The dipole moment μ_y of methylphosphine from energy bounds alone

Methylphosphine, CH₅P, has the SMILES CP, whose order numbers its heavy atoms. The conformer taken has these (x, y, z) in Å and their images under x → −x: C1 (0, 0.29, −0.66), P2 (0, 0.22, 1.18), H on C1 (−0.88, 0.84, −1.00), H on C1 (0, −0.69, −1.14), H on P2 (−1.04, −0.75, 1.31). Ĥ is the Coulomb Hamiltonian of 8 electrons (18 more are frozen) in 8 orbitals: 8a′² 3a″² 9a′² 10a′² of Hartree–Fock (RHF) in cc-pVDZ, and the span of their 4 most occupied MP2 natural virtuals. Its rounded integrals define a finite-basis problem, not the continuum one. Energies are in mEh, with totals counted from E(RHF) = −381.509 Eh. The Fock levels are 8a′ −575 (50% on C1), 3a″ −488 (61% on H), 9a′ −481 (43% on C1), 10a′ −362 (82% on P2), 4a″ 322 (61% on P2), 11a′ 341 (59% on P2), 12a′ 550 and 13a′ 675. Percentages are uncertified weights of orbitals on atoms (all H together) and, below, of vectors in excitations i → a of the RHF determinant (only the largest are listed).

ψ is the lowest of 924 ¹A′ states (in Cs), and A is the dipole moment μ_y, Σqy over all charges q, about the centre of nuclear charge (in D). Operators are projected on these states. Enclose ⟨A⟩ in ψ from the concavity of the lowest energy of Ĥ + λA, using a sharp floor under the second level and these trial states, found anew at each λ in fixed orbitals: configuration interaction truncated by excitation rank. Bounds are rounded outwards. Widths are taken from the printed bounds; other table entries, intermediate steps and diagnostics use unrounded values.

As exceptions, the worked example's bounds on ⟨A⟩, its δ, each λ* and ratios quoted in the text come from the printed numbers. The Ritz bound U is rounded up, and Temple's L down.

Shell by shell, RHF gives −3.657 (frozen electrons) + 2×0.682 (8a′) + 2×1.791 (3a″) + 2×0.213 (9a′) − 2×1.125 (10a′) ≈ −0.53. A's spectrum lies between A₋ = −16.8 and A₊ = 14.5. With ψ as a trial state, the lowest ¹A′ level of Ĥ + λ(A + 0.5) obeys E₀(λ) ≤ E₀(0) + λ(⟨A⟩ + 0.5). So ⟨A⟩ is enclosed by a Ritz bound U ≥ E₀(0) and Temple's L = E − σ²/(β − E) ≤ E₀(±λ), where E and σ are a trial state's mean energy and spread. β is the second level (at λ = 0, 93% 10a′ → 11a′) rounded down, and is proved by an untimed Cholesky factorization after lifting the lowest state. λ is in mEh per D.

CISDT (299 functions) has U = −43.01. At λ = 10, L = −47.403 − 48.776²/(396 + 47.403) ≈ −52.77, so ⟨A⟩ ≥ −0.5 + (−52.77 + 43.01)/10 ≈ −1.5. At λ = −10, L = −44.884 − 46.489²/(388 + 44.884) ≈ −49.88, so ⟨A⟩ ≤ −0.5 + (−43.01 + 49.88)/10 ≈ 0.2.
λ | E | σ | β | L | ⟨A⟩
−50 | −112.37 | 35.8 | 304 | −115.45 | ≤ 1.0
−20 | −52.89 | 43.4 | 375 | −57.30 | ≤ 0.3
−10 | −44.88 | 46.5 | 388 | −49.88 | ≤ 0.2
−5 | −43.17 | 47.6 | 392 | −48.39 | ≤ 0.6
−2 | −42.89 | 48.1 | 394 | −48.20 | ≤ 2.1
0 | −43.02 | 48.4 | 395 | −48.37 | –
2 | −43.39 | 48.6 | 396 | −48.77 | ≥ −3.4
5 | −44.42 | 48.8 | 396 | −49.83 | ≥ −1.9
10 | −47.40 | 48.8 | 396 | −52.77 | ≥ −1.5
20 | −58.12 | 47.7 | 391 | −63.18 | ≥ −1.6
50 | −128.42 | 42.2 | 336 | −132.26 | ≥ −2.3

Summed over excited states, the uncertified curvature −E₀″(0) is χ = 2×1.36²/550 (61% 3a″ → 4a″) + 2×1.70²/566 (53% 9a′ → 11a′) + 2×2.33²/660 (66% 10a′ → 12a′) + 2×1.79²/978 (82% 8a′ → 13a′) + … ≈ 0.0620. If the uncertainty δ = U − L(0) = 5.36 and χ stayed constant, ±λ would give a width of 2δ/λ + χλ, which is least, 1.6, at λ* = √(10.72/0.0620) ≈ 13. Of the actual 1.7, rounding aside, about 52% comes from the errors of L, 37% from curvature and the rest from the error of U. Upper bounds E cannot replace L: doing so at λ = ±0.05 would claim [−0.6259, −0.6228], and miss the true −0.6285.

For each trial space, trying round λ in a range set by λ*, the excitation gap and A's spread, and with the width in units of 0.0950, the distance from RHF's −0.5335 to the uncertified true −0.6285:
trial | dimension | ms each | δ | λ* | best λ tried | lower | upper | width
RHF | 1 | <0.1 | 150 | 70 | ±50 | −9 | 8 | 180
CISD | 87 | 0.5 | 6.3 | 14 | ±10 | −1.7 | 0.5 | 23
CISDT | 299 | 4 | 5.4 | 13 | ±10 | −1.5 | 0.2 | 18
CISDTQ | 625 | 24 | 0.072 | 1.5 | ±2 | −0.73 | −0.52 | 2.2
CISDTQ5 | 837 | 55 | 0.044 | 1.2 | ±1 | −0.71 | −0.55 | 1.7
CISDTQ56 | 913 | 70 | 0.00019 | 0.078 | ±0.1 | −0.6335 | −0.6234 | 0.11

From CISDT to CISDTQ56, δ shrinks 28000-fold and the width 170-fold. The RHF value, −0.53353, is first excluded by CISDTQ5, and CISDTQ56 proves that correlation in this space lowers ⟨A⟩ by 0.0898 to 0.1000 D. ⟨A⟩ is negative, as CISDTQ is the first to prove. Of the uncertified shift, −0.0950, changes of occupation (chiefly 8a′ −0.015, 9a′ −0.016, 10a′ −0.030, 4a″ +0.022 and 11a′ +0.023) supply 0.0073. The other −0.1023 is off-diagonal, A_pq times the density matrix, with its largest terms from 3a″–4a″ (2×2.22×(−0.0155) ≈ −0.069), 9a′–11a′ (2×0.870×(−0.0197) ≈ −0.034) and 10a′–12a′ (2×1.32×0.00979 ≈ 0.026).

Varying C1–P2 (moving its two sides rigidly), with new orbitals but λ kept near its best value above, CISDTQ56 gives:
C1–P2 | RHF value | β − U | δ | λ | lower | upper
1.60 Å | −0.428 | 465 | 0.00017 | ±0.05 | −0.5090 | −0.4990
1.84 Å | −0.534 | 439 | 0.00019 | ±0.1 | −0.6335 | −0.6234
2.20 Å | −0.603 | 336 | 0.00034 | ±0.1 | −0.736 | −0.722

So ⟨A⟩ falls at each step from 1.60 Å to 2.20 Å.